Free energy of a spin-1/2 Heisenberg cluster of seven sites

Quantum spins a, b, c, d, e, f, g of size 1/2 have H = ΣJ S·S′ = a·b + a·c + a·d + a·e + b·f + c·f + d·f + f·g + 2 (d·e + e·g). With ħ and Boltzmann's constant 1, bound F = −T ln Z at T = 1.

Bounds are rounded outwards (lower ones down, upper ones up), and the gaps between them come from the printed numbers.

There are 2⁷ = 128 states. With X = S(S + 1) = 3/4, the means mₙ of Hⁿ over them are m₁ = 0, m₂ = ΣJ²XX′/3 = (8×(3/4)² + 2×4×(3/4)²)/3 = 3 and, with one triangle, ade, m₃ = (2/3)ΣΠ(JX) − ΣJ³XX′/6 = (2/3)(27/32) − (27/2)/6 = −27/16. Exact integer traces give the next ones as 45/2, −1035/32, 64005/256, −155589/256.

Adding angular momenta, a·(b + c + d + e) ≥ −3/2, f·(b + c + d + g) ≥ −3/2 and 2 e·(d + g) ≥ −2, so H ≥ −5. Parallel spins give the ceiling 3.

Z/128 is the mean over the spectrum of φ(x) = exp(−x), whose derivatives alternate in sign. A Gauss, Radau or Lobatto rule replaces the spectrum by a few weighted nodes with the same first K moments. It fixes none, one or both of those two ends as nodes, and the others are the roots of an orthogonal polynomial. By Hermite's remainder it overestimates Z if it has a node at −5, and otherwise underestimates it.
K = 2: Radau gives (3/28) φ(−5) + (25/28) φ(3/5) ≈ 15.90 + 0.49, so F ≥ −7.649.
   Radau gives (3/4) φ(−1) + (1/4) φ(3) ≈ 2.039 + 0.012, so F ≤ −5.570.
K = 3: Lobatto gives (41/792) φ(−5) + 0.7697 φ(−23/64) + (307/1720) φ(3) ≈ 7.683 + 1.103 + 0.009, so F ≥ −7.027.
   Gauss, from the roots of 16x² + 9x − 48, gives 0.4199 φ((−9 − √3153)/32) + 0.5801 φ((−9 + √3153)/32) ≈ 3.216 + 0.133, so F ≤ −6.060.
K = 4: Radau, from the roots of 4912x² − 2592x − 11523, gives 0.0258619 φ(−5) + 0.52816 φ(−1.2903) + 0.4460 φ(1.818) ≈ 3.8382 + 1.9193 + 0.0724, so F ≥ −6.616.
   Radau, from the roots of 656x² + 1440x − 897, gives 0.24709 φ(−2.7013) + 0.6381 φ(0.5062) + (357/3109) φ(3) ≈ 3.681 + 0.385 + 0.006, so F ≤ −6.256.
K = 5: Lobatto, from the roots of 16606x² + 19572x − 28773, gives 0.014055 φ(−5) + 0.33767 φ(−2.0315) + 0.5536 φ(0.8529) + 0.09471 φ(3) ≈ 2.086 + 2.575 + 0.236 + 0.005, so F ≥ −6.442.
   Gauss, from the roots of x³ + 1.165x² − 6.845x − 1.808, gives 0.15512 φ(−3.1537) + 0.5628 φ(−0.2555) + 0.2821 φ(2.244) ≈ 3.633 + 0.727 + 0.030, so F ≤ −6.331.
K = 6: Radau, from the roots of x³ − 0.313552x² − 6.06418x + 1.66084, gives 0.0095909 φ(−5) + 0.24633 φ(−2.4448) + 0.54207 φ(0.27338) + 0.20201 φ(2.4850) ≈ 1.423 + 2.840 + 0.412 + 0.017, so F ≥ −6.398.
   Radau, from the roots of x³ + 3.6476x² − 1.3956x − 5.2026, gives 0.08151 φ(−3.638) + 0.3942 φ(−1.201) + 0.4439 φ(1.191) + 0.08035 φ(3) ≈ 3.099 + 1.310 + 0.135 + 0.004, so F ≤ −6.366.

Twenty traces took <0.01 s. Gaps are relative to −T ln 128 − F, which is 1.53 at the last row's midpoint, and K = 11 is skipped.
K | F ≥ | F ≤ | gap
6 | −6.398 | −6.366 | 2.1%
7 | −6.3825 | −6.3750 | 0.49%
8 | −6.3798 | −6.3780 | 0.12%
9 | −6.37876 | −6.37846 | 0.020%
10 | −6.378619 | −6.378566 | 0.0035%
12 | −6.37857678 | −6.37857595 | 5.4×10⁻⁵%
For the lower bound at K = 6, the bond-by-bond floor −9 gives −6.562, and the floor −4.48 from a certified diagonalization gives −6.388.

The susceptibility has χT = tr M²e^(−H/T)/Z, with M = ΣSᶻ. The same rules bound that trace, on the spectrum weighted by M², and it is divided by the opposite bound on Z. The mean of M² over all states is ΣX/3 = 7/4, that of M²H is (2/9)ΣJXX′ = 3/2, and higher powers of H give 97/16, 591/64, 2665/64, 8577/128. With K = 12:
T | F ≥ | F ≤ | χT ≥ | χT ≤
4 | −19.798 | −19.797 | 1.403 | 1.404
2 | −10.494 | −10.493 | 1.121 | 1.122
1 | −6.379 | −6.378 | 0.738 | 0.739
1/2 | −4.972 | −4.970 | 0.390 | 0.392
1/4 | −4.68 | −4.64 | 0.23 | 0.33